A correlation in the Ising model with couplings of both signs in a field on the triangular lattice with two types of bond

The infinite triangular lattice has sites A and B in each cell (x,y). With a bare letter meaning cell 0, the bonds of type 1 are the translates of A–A(0,1), A–B, A–B(−1,0), A–B(0,−1) and A–B(−1,−1); those of type 2 are the translates of B–B(0,1). Each site has a spin + or −, and δᵢⱼ is 1 for equal spins and 0 otherwise, while uᵢ is 1 for + and 0 for −. The Boltzmann weight has a factor (2/3)^δᵢⱼ for each bond of type 1, (4/3)^δᵢⱼ for each bond of type 2 and 3^uᵢ for each site. Up to a shift of the energy's zero, that is H = −ΣJσᵢσⱼ − hΣσᵢ with βJ₁ = −0.203, βJ₂ = 0.144 and βh = 0.549. Bound ⟨δᵢⱼ⟩ on sites A and B, averaged over the lattice's symmetries, in any periodic Gibbs state.

Bounds are rounded outwards (lower ones down, upper ones up), and the gaps between them come from the printed numbers.

Averaging over lattice symmetries keeps a state Gibbs. In a Gibbs state any finite set of free sites has Boltzmann probabilities given its boundary (the Dobrushin–Lanford–Ruelle equations), but the boundary's distribution is unknown. So any quantity's average lies between its least and greatest conditional mean, and terms that average to zero by symmetry may be added to it first. The tables give these conditional means, with one boundary state for each distinct row of means, and in each ⟨X⟩ is the wanted average.

Let site 0 = A be free, with the boundary 1 = A(0,1), 2 = A(0,−1), 3 = B, 4 = B(−1,0), 5 = B(0,−1), 6 = B(−1,−1). Take X = (δ₀₃ + δ₀₄ + δ₀₅ + δ₀₆)/4, Y = u₀ and V = (u₁ + u₂)/2. By symmetry ⟨Y⟩ = ⟨V⟩.
boundary | odds +:− | X | Y | V | X + (1/8)(Y − V) | X − (1/9)(Y − V)
++++++ | 64:243 | 64/307 | 64/307 | 1 | 269/2456 | 0.296
+++++− | 16:27 | 75/172 | 16/43 | 1 | 0.358 | 0.506
++++−− | 4:3 | 1/2 | 4/7 | 1 | 0.446 | 23/42
+++−−− | 3:1 | 3/8 | 3/4 | 1 | 0.344 | 0.403
++−−−− | 27:4 | 4/31 | 27/31 | 1 | 0.113 | 0.143
+−++++ | 16:27 | 16/43 | 16/43 | 1/2 | 0.356 | 0.386
+−+++− | 4:3 | 15/28 | 4/7 | 1/2 | 0.545 | 0.528
+−++−− | 3:1 | 1/2 | 3/4 | 1/2 | 0.531 | 0.472
+−+−−− | 27:4 | 39/124 | 27/31 | 1/2 | 0.361 | 0.273
+−−−−− | 243:16 | 16/259 | 243/259 | 1/2 | 0.117 | 0.013
−−++++ | 4:3 | 4/7 | 4/7 | 0 | 0.643 | 0.508
−−+++− | 3:1 | 5/8 | 3/4 | 0 | 0.719 | 0.542
−−++−− | 27:4 | 1/2 | 27/31 | 0 | 0.609 | 0.403
−−+−−− | 243:16 | 0.281 | 243/259 | 0 | 0.398 | 0.177
−−−−−− | 2187:64 | 64/2251 | 0.972 | 0 | 0.150 | −0.080
X + (1/8)(Y − V) is least at ++++++, so ⟨X⟩ ≥ 269/2456. X − (1/9)(Y − V) is greatest at ++++−−, so ⟨X⟩ ≤ 23/42.

Using every such identity gives a linear program for the boundary states' probabilities. Each row below adds one set of free sites, which replaces any that it contains. Gaps are relative to |⟨δᵢⱼ⟩ − 1/2|, the distance from random states, which is 0.0475 at the last row's midpoint.
region added | unknowns | ⟨δᵢⱼ⟩ ≥ | ⟨δᵢⱼ⟩ ≤ | gap | time
each single site | 48 | 0.374 | 0.499 | 263% | 0.01 s
B(−1,−1), A | 256 | 0.431 | 0.470 | 82% | 0.04 s
A, A(0,1) | 340 | 0.433 | 0.469 | 76% | 0.08 s
B, B(0,1) | 424 | 0.434 | 0.468 | 72% | 0.2 s
B(−1,0), A, A(0,1) | 356 | 0.435 | 0.468 | 69% | 0.1 s
B(−1,−1), B(−1,0), A | 544 | 0.436 | 0.466 | 63% | 0.4 s
B(−1,0), A, B, A(0,1) | 560 | 0.440 | 0.463 | 48% | 0.3 s
B(−1,0), A, B(−1,1), A(0,1), A(0,2) | 1,344 | 0.443 | 0.462 | 40% | 4 s

In row 6, the range is [0.262, 0.814] from one region and its own symmetries alone, [0.371, 0.556] with identities between single sites and [0.429, 0.472] with those between pairs. With the weight (2/3)^(δᵢⱼ) changed to w^(δᵢⱼ), row 6 gives [0.181, 0.279] at w = 1/3, [0.327, 0.383] at w = 1/2, [0.518, 0.529] at w = 4/5 and [0.565, 0.571] at w = 7/8.